Three electrons in a triple well, in one dimension

Three electrons (ħ = m = 1) move in the continuum on the whole line, in the potential v(x) = −5.5 exp(−(x + 2.5)²/0.5625) − 5 exp(−x²/0.5625) − 5.5 exp(−(x − 2.5)²/0.5625). They have the softened Coulomb repulsion w(r) = 2/√(r² + 1). E is the lowest doublet, and E′ the lowest quartet.

Bounds, including those on v, orbital energies and Onsager's cost, are rounded outwards (lower ones down, upper ones up). Tabulated gaps and the percentage recovered come from the printed numbers.

Cutting the line at ±6 with Neumann conditions can only lower E, and v ≥ −0.001 outside. With one, two or three electrons out there, their repulsion dropped and the rest bounded as below, the energy is at least −6.865 − 0.001 = −6.866, −3.636 − 2 × 0.001 = −3.638 or −3 × 0.001 = −0.003. So a lower bound for |x| < 6 holds on the whole line, up to −6.866.

Inside the cuts, orbitals 1 to 5 have energies of at least −3.636, −3.630, −3.231, −0.966, −0.713. Dropping w gives E ≥ −2 × 3.636 − 3.630 = −10.902.

Onsager: w is positive definite, so the three electrons with countercharges 1.2, 0.5 and 1.2 at −2.5, 0 and 2.5 have energy ≥ 0, self-terms included. In place of their repulsion, v gains 1.2w(|x + 2.5|) + 0.5w(|x|) + 1.2w(|x − 2.5|), at a cost of ½(3 + 1.2² + 0.5² + 1.2²)w(0) + 1.2w(2.5) + 1.44w(5) ≤ 7.587. The new levels inside the cuts give E ≥ −2 × 0.575 − 0.538 − 7.587 = −9.275, recovering 70% of w's effect (about 2.32).

A preliminary trial state gives E ≤ −8.58. Bazley's inequality w ≥ P[P(w + c)⁻¹P]⁻¹P − c holds for any projection P and shift c > 0. If P keeps the orbital products with energy under the cutoff −8.58 + 3c, all others stay at or above −8.58, and a finite matrix gives the bound. Projected singly, the pairs in the orbitals (1,1,2), even or odd under exchange, would trade means for harmonic means:
pair | number | ⟨w⟩ | 1/⟨1/(w + 0.1)⟩ − 0.1
(1,1) even | 1 | 1.080 | 0.683
(1,2) odd | 1.5 | 1.086 − 0.681 ≈ 0.405 | 0.398
(1,2) even | 0.5 | 1.086 + 0.681 ≈ 1.767 | 1.714
First order is about −10.902 + 1.080 + 1.5 × 0.405 + 0.5 × 1.767 ≈ −8.331. The cutoff −8.28 keeps eight doublets and gives −8.629. The best trial state's main configurations in the first eight orbitals have these uncertified weights.
orbitals | energy | in that matrix's lowest state | in the best trial state
(1,2,3) | −3.636 − 3.630 − 3.231 = −10.497 | 0.8410 | 0.8017
(1,1,2) | −2 × 3.636 − 3.630 = −10.902 | 0.1404 | 0.1759
(2,3,3) | −3.630 − 2 × 3.231 = −10.092 | 0.0186 | 0.0172
(1,3,4) | −3.636 − 3.231 − 0.966 = −7.833 | left out | 0.0021
(2,3,5) | −3.630 − 3.231 − 0.713 = −7.574 | left out | 0.0019
(1,2,5) | −3.636 − 3.630 − 0.713 = −7.979 | left out | 0.0005
all others | – | under 0.0005 | 0.0007

Rayleigh–Ritz with walls at ±6 gives upper bounds, and gaps are relative to w's effect, 2.32.
c | cutoff | Neumann states | lower | upper | gap | time
0.1 | −8.28 | 8 | −8.629 | −8.570 | 2.5% | 20 ms
0.3 | −7.68 | 20 | −8.603 | −8.577 | 1.1% | 30 ms
0.7 | −6.48 | 51 | −8.5890 | −8.5853 | 0.16% | 30 ms
1.5 | −4.08 | 128 | −8.58674 | −8.58635 | 0.017% | 40 ms
3 | 0.42 | 473 | −8.586517 | −8.586482 | 0.0015% | 0.11 s
5 | 6.42 | 1252 | −8.5864999 | −8.5864923 | 0.00033% | 0.72 s
With fewer states, Neumann cuts at ±3 give −10.175 inside but only −11.667 outside, and walls there give −6.610. Neumann cuts at ±4 give −8.614 inside and −6.987 outside, and walls there give −8.560. Altogether −8.5864999 ≤ E ≤ −8.5864923. Even without w, the enclosures of the orbital energies would leave a gap of 2.7×10⁻⁶.

The same method encloses the other state.
state | bound without w (inside the cuts) | main orbitals and weight | lower | upper | minus E
lowest quartet | −10.497 | (1,2,3), 99% | −8.5662254 | −8.5662165 | [0.0202669, 0.0202834]

Other repulsions give:
w | E | E′ − E
0.2/√(r² + 1) | [−10.64479, −10.64476] | [0.34263, 0.34267]
0.5/√(r² + 1) | [−10.26273, −10.26263] | [0.25158, 0.25169]
1/√(r² + 1) | [−9.64320, −9.64302] | [0.11550, 0.11569]
3/√(r² + 1) | [−7.62137, −7.62134] | [0.00911, 0.00916]